Delsarte–Yudin and Cohn–Woo three-point bounds for 29 axes on ℝP⁷ with the Yukawa repulsion exp(−1.5r)/r

N = 29 undirected axes in ℝ⁸ act as classical particles. Two at an angle θ have the distance r = sin θ. The energy E sums exp(−1.5r)/r over all 406 pairs, and E₀ is its minimum.

Bounds are rounded outwards (lower ones down, upper ones up). The percentages that pairs and triples leave or close come from the printed bounds.

Write exp(−1.5r)/r as f(t), with t = cos²θ. The zonal polynomials of ℝP⁷ are P₁ = (8t − 1)/7, P₂ = (40t² − 20t + 1)/21, P₃ = (896t³ − 840t² + 180t − 5)/231, P₄ = (3840t⁴ − 5376t³ + 2240t² − 280t + 5)/429, … By the addition theorem, each structure factor S_k = 1 + (2/29) Σ_pairs P_k(t) is a sum of squares. For h = Σ c_k P_k,
E = 420.5 c₀ − 14.5 h(1) + Σ_pairs (f − h) + 14.5 Σ_(k≥1) c_k S_k,
so E₀ ≥ 420.5 c₀ − 14.5 h(1) if h ≤ f and c₁, c₂, … ≥ 0.

Where should h touch f? The uniform moments are ⟨t^j⟩ = 1/8, 3/80, … If S₁ to S_m vanished, a particle's 28 partners would have Σ t^j = 29⟨t^j⟩ − 1 = 21/8, 7/80, … up to j = m. Rule m, the Gauss or Radau quadrature for these sums, puts w partners at each root t of a polynomial. As f's derivatives are nonnegative, its Hermite interpolant there is an h ≤ f. Each has c_k ≥ 0, and proves E₀ ≥ 14.5 Σ w f. The last column is the rule's own 1 + Σ w P_(m+1)(t), which no real configuration can make negative. All entries are calculated from the unrounded t and w.
m | polynomial | t (w) | f(t) | lower bound | S_(m+1)
1 | 32t − 3 | 3/32 (28) | 0.2519 | 102.269 | 0.30
At m = 2 the rule needs w = −51 at t = 0. Rule 1 has S₃ = 1.6, S₄ = 0.63, S₅ = 1.2, S₆ = 0.98, S₇ = 0.95, and nothing negative up to k = 12, so by duality those degrees add nothing.

The tangent at t = 0.1 is, to 5 decimals,
h = 0.25402 + 0.34194(t − 0.1)
= 0.21983 + 0.34194t
= 0.26257 + 0.2992 P₁.
Here f − h = (t − 0.1)² f⁽²⁾(ξ)/2 ≥ 0, h(1) = 0.56177 and E₀ ≥ 102.26.

Rule 1 needs equiangular axes with Σ_z (x·z)(z·y) = (29/8) x·y. Among the 27 triangles on a pair, positive minus negative products of cosines would number (13/8)/√t = 5.3072, so 16.1536 would be positive, which isn't an integer. About one particle, each of its partners would see others at azimuthal cosines 0.234 (×16.154), −0.441 (×10.846), so (from the unrounded values) their structure factors on S⁶ would start 0, 0, 0.41, 0.26, 1.84, 1.56.

For three distinct particles x, y, z let u = x·y, v = x·z, p = y·z − uv and q = (1 − u²)(1 − v²). The zonal polynomials of the azimuths about x become Q₀ = 1, Q₁ = p, Q₂ = (7p² − q)/6, Q₃ = (3p³ − pq)/2, Q₄ = (33p⁴ − 18p²q + q²)/16, Q₅ = (143p⁵ − 110p³q + 15pq²)/48, … Averaged over triples, for i, j of the parity of k, M_k[i, j] = 27⟨u^i v^j Q_k⟩ + ⟨u^(i+j) (1 − u²)^k⟩ is positive semidefinite, by the same addition theorem, and the Gram determinant requires q ≥ p². A semidefinite program adds this up to total degree D, and interval arithmetic verifies its bound (D = 20 lost precision and is left out).
D | moments | nearest shells t (w) with w > 0.06, uncertified | lower bound | seconds
8 | 14 | 0.09 (28) | no gain | 0.1
12 | 33 | 0.09 (28) | no gain | 0.2
16 | 63 | 0.09 (28) | no gain | 0.7

The best of 1000 numerical descents has, numerically, 5 kinds of site (12 + 6 + 6 + 4 + 1), with t from 0 to 0.210. Its verified energy gives 102.269 ≤ E₀ ≤ 102.442. Random positions average 112.309, so the correlation energy (the amount that the upper bound saves) is 9.867. Pairs alone leave 1.8% of the correlation energy. Triples close 0% of that at D = 8, 0% at D = 12 and 0% at D = 16, leaving 1.8%.